Three-index conditions on a few orbitals: quartet ReO, (9e, 8o)

The bond length is set to 1.70 Å. H is the Coulomb Hamiltonian of 9 electrons in the 8 natural orbitals of a ⁴B₁ CASSCF/def2-SVP (core potential on Re) solution, with 7 inner orbitals (5 a₁, 1 b₁, 1 b₂) kept full. This finite model is defined by its integrals in double precision, and its lower bounds say nothing about the continuum.

Orbitals (C2v labels; main atomic weights):
1 (b₂): π; O 2p 77%, Re 5d 22%
2 (a₁): σ; O 2p 70%, Re 5d 27%
3 (b₁): π; O 2p 68%, Re 5d 31%
4 (b₂): π*; Re 5d 76%, O 2p 22%
5 (a₁), 6 (a₂): Re 5dδ
7 (b₁): π*; Re 5d 65%, O 2p 31%
8 (a₁): σ*; Re 5d 45%, O 2p 23%, non-valence 11%

The determinant Φ with occupations |22211100⟩ and unpaired spins up lies at −152.2167 hartree. E is H's lowest quartet eigenvalue, in millihartree (mEh) from there, and −E will be called the correlation energy. On which orbitals must T1 and T2′ be imposed to mend the DQG lower bound?

Energy bounds are rounded outwards (lower ones down, upper ones up). The gaps and percentages that follow come from the printed numbers.

⟨H⟩ is linear in the one- and two-electron density matrices (the moments), so its minimum under conditions that every state obeys is a lower bound, here certified in interval arithmetic. The minimizing moments are called the optimum. With annihilators a, occupations n = a†a and their total N, ⟨B†B⟩ ≥ 0 for any linear combination B of monomials aa (D), a†a† (Q) or a†a (G). For aaa (T1) or a†aa (T2), the three-electron terms cancel in ⟨B†B + BB†⟩ ≥ 0. T2′ is ⟨B†B + CC†⟩ ≥ 0, where C is of type a†aa and B adds single annihilators to it. With S_z = S = 3/2, the sum rules are ⟨X(N↑ − 6)⟩ = ⟨X(N↓ − 3)⟩ = ⟨XS₊⟩ = 0 for X = 1 or a†a.

Full CI (336 ⁴B₁ functions) gives a state Ψ with the leading weights |22211100⟩ 0.908, |22011120⟩ 0.023, |21111111⟩ 0.021, |12121110⟩ 0.012, |20211102⟩ 0.0094, |22111110⟩ 0.0093 and occupations 1.975, 1.944, 1.902, 1.023, 1.000, 1.000, 0.099, 0.057. Ψ proves E ≤ −125.464 and is numerically exact, so a lower bound's gap to that is its own slack. DQG gives E ≥ −131.22 in 0.7 s, a gap of 5.756 mEh, or 4.6% of the correlation energy.

Restricted to k orbitals, T1 and T2′ are matrices with one row for each operator, or C(2k,3) + 2k C(2k,2) + 2k rows. The DQG optimum, with (uncertified) occupations 1.971, 1.937, 1.892, 1.023, 1.000, 1.000, 0.113, 0.064, violates them by over 10⁻⁵ on 11 of the 28 pairs, 46 of the 56 triples and 70 of the 70 quadruples of orbitals. An eigenvalue is the least value of a condition's mean square over B with coefficients of norm 1. Each line below adds the conditions on one of the most violated sets to DQG, or on all sets of a size at once, as separate matrices.
orbitals | rows | lowest eigenvalue | E ≥ | DQG gap closed
{3,7} | 32 | −0.0012 | −131.21 | 0.2%
{2,6} | 32 | −0.0011 | −131.22 | 0%
{2,7,8} | 116 | −0.0022 | −131.17 | 0.9%
{1,3,7} | 116 | −0.0015 | −131.21 | 0.2%
{3,7,8} | 116 | −0.0014 | −131.21 | 0.2%
{2,3,7,8} | 288 | −0.0043 | −130.85 | 6.4%
{1,3,4,7} | 288 | −0.0031 | −131.09 | 2.3%
{2,5,7,8} | 288 | −0.0023 | −131.15 | 1.2%
{2,6,7,8} | 288 | −0.0022 | −131.16 | 1.0%
all pairs | 896 | – | −131.20 | 0.3%
all triples | 6496 | – | −131.08 | 2.4%

Now grow the best of those quadruples, 2 [σ], 3 [π], 7 [π*] and 8 [σ*], by adding each time the orbital that exposes the lowest eigenvalue. The DQG optimum violates T1 on the set. For B = a₇↓a₇↑a₃↓ (braces are anticommutators), {B†, B} = n₃↓n₇↑n₇↓ + (1−n₃↓)(1−n₇↑)(1−n₇↓) = 1 − n₃↓ − n₇↑ − n₇↓ + n₃↓n₇↑ + n₃↓n₇↓ + n₇↑n₇↓ has the mean 0.0009 in Ψ, but −0.0011 in that optimum.
The DQG optimum violates T2′ on the set. Take B₁ = a†₂↓a₈↑a₇↑, B₂ = a†₂↓a₈↑a₃↑ and B₃ = a†₈↓a₈↑a₇↑.
rounded mean of | Ψ | DQG
{B₁†, B₁} = (1−n₂↓)n₇↑n₈↑ + n₂↓(1−n₇↑)(1−n₈↑) = n₂↓ − n₂↓n₇↑ − n₂↓n₈↑ + n₇↑n₈↑ | 0.9156 | 0.9089
{B₂†, B₂} = (1−n₂↓)n₃↑n₈↑ + n₂↓(1−n₃↑)(1−n₈↑) | 0.0471 | 0.0575
{B₃†, B₃} = n₇↑n₈↑(1−n₈↓) + (1−n₇↑)(1−n₈↑)n₈↓ | 0.0109 | 0.0083
{B₁†, B₂} = [(1−n₂↓)n₈↑ − n₂↓(1−n₈↑)]a†₇↑a₃↑ = −(n₂↓ − n₈↑)a†₇↑a₃↑ | −0.0617 | −0.0682
{B₁†, B₃} = −[n₇↑n₈↑ − (1−n₇↑)(1−n₈↑)]a†₈↓a₂↓ = (1 − n₇↑ − n₈↑)a†₈↓a₂↓ | 0.0132 | 0.0171
{B₂†, B₃} = [n₈↑ + (1−n₈↑)]a†₃↑a†₈↓a₇↑a₂↓ = a†₃↑a†₈↓a₇↑a₂↓ | 0.0191 | 0.0220
For B = B₁ + 6B₂ − 13B₃, the last column gives ⟨B†B + BB†⟩ = 0.9089 + 36×0.0575 + 169×0.0083 − 12×0.0682 − 26×0.0171 − 156×0.0220 = −0.3134, against 0.3901 in Ψ. With 288 rows on {2,3,7,8} (0.9 s), E ≥ −130.85: 6.4% of the DQG gap is closed.

Adding orbital 1, 4, 5 or 6 would expose an eigenvalue of −0.00047, −0.00014, −0.00087 or −0.00041, so 5 [Re 5dδ] is next. The previous optimum violates T1 on the enlarged set. For B = a₇↑a₅↓a₅↑, {B†, B} = n₅↑n₅↓n₇↑ + (1−n₅↑)(1−n₅↓)(1−n₇↑) = 1 − n₅↑ − n₅↓ − n₇↑ + n₅↑n₅↓ + n₅↑n₇↑ + n₅↓n₇↑ has the mean 0.00026 in Ψ, but −0.00003 in that optimum.
The previous optimum violates T2′ on the enlarged set. For B = a†₂↑a₅↓a₅↑, {B†, B} = (1−n₂↑)n₅↑n₅↓ + n₂↑(1−n₅↑)(1−n₅↓) = n₂↑ − n₂↑n₅↑ − n₂↑n₅↓ + n₅↑n₅↓ has the mean 0.00017 in Ψ, but −0.00012 in that optimum. With 580 rows on {2,3,5,7,8} (1.3 s), E ≥ −130.74: 8.3% of the DQG gap is closed.

Adding orbital 1, 4 or 6 would expose an eigenvalue of −0.00044, −0.00022 or −0.00055, so 6 [Re 5dδ] is next. The previous optimum violates T1 on the enlarged set. Take B₁ = a₇↑a₆↓a₅↑ and B₂ = a₇↑a₆↑a₅↓.
rounded mean of | Ψ | optimum
{B₁†, B₁} = n₅↑n₆↓n₇↑ + (1−n₅↑)(1−n₆↓)(1−n₇↑) = 1 − n₅↑ − n₆↓ − n₇↑ + n₅↑n₆↓ + n₅↑n₇↑ + n₆↓n₇↑ | 0.00251 | 0.00264
{B₂†, B₂} = n₅↓n₆↑n₇↑ + (1−n₅↓)(1−n₆↑)(1−n₇↑) | 0.00183 | 0.00175
{B₁†, B₂} = [n₇↑ + (1−n₇↑)]a†₅↑a†₆↓a₆↑a₅↓ = a†₅↑a†₆↓a₆↑a₅↓ | 0.00208 | 0.00231
In the last column the cross term's size exceeds the Cauchy–Schwarz limit √(0.00264×0.00175) = 0.00215. For B = B₁ − B₂, ⟨B†B + BB†⟩ = 0.00264 + 0.00175 − 2×0.00231 = −0.00023, against 0.00018 in Ψ.
The previous optimum violates T2′ on the enlarged set. Take B₁ = a†₂↑a₅↓a₅↑ and B₂ = a†₂↑a₆↓a₆↑.
rounded mean of | Ψ | optimum
{B₁†, B₁} = (1−n₂↑)n₅↑n₅↓ + n₂↑(1−n₅↑)(1−n₅↓) = n₂↑ − n₂↑n₅↑ − n₂↑n₅↓ + n₅↑n₅↓ | 0.00017 | 0.00024
{B₂†, B₂} = (1−n₂↑)n₆↑n₆↓ + n₂↑(1−n₆↑)(1−n₆↓) | 0.00053 | 0.00007
{B₁†, B₂} = [(1−n₂↑) + n₂↑]a†₅↑a†₅↓a₆↓a₆↑ = a†₅↑a†₅↓a₆↓a₆↑ | 0.00011 | 0.00024
In the last column the cross term's size exceeds the Cauchy–Schwarz limit √(0.00024×0.00007) = 0.00013. For B = B₁ − B₂, ⟨B†B + BB†⟩ = 0.00024 + 0.00007 − 2×0.00024 = −0.00017, against 0.00048 in Ψ. With 1,024 rows on {2,3,5,6,7,8} (2.2 s), E ≥ −130.68: 9.4% of the DQG gap is closed.

Adding orbital 1 or 4 would expose an eigenvalue of −0.0011 or −0.0010, so 1 [π] is next. With 1,652 rows on {1,2,3,5,6,7,8} (4.3 s), E ≥ −130.34: 15% of the DQG gap is closed.

Orbital 4 [π*] comes last. With 2,496 rows on {1,2,3,4,5,6,7,8} (9.7 s), E ≥ −126.620: 80% of the DQG gap is closed, and 1.156 mEh (0.92% of the correlation energy) is left.

Leaving one orbital out loses part of the full gain, from DQG to T1 and T2′ on all orbitals:
orbital | occupation in Ψ | E ≥ | share of the full gain lost
1 [π] | 1.975 | −130.44 | 83%
2 [σ] | 1.944 | −130.77 | 90%
3 [π] | 1.902 | −130.46 | 83%
4 [π*] | 1.023 | −130.34 | 81%
5 [Re 5dδ] | 1.000 | −127.51 | 19%
6 [Re 5dδ] | 1.000 | −127.53 | 20%
7 [π*] | 0.099 | −130.58 | 86%
8 [σ*] | 0.057 | −130.78 | 90%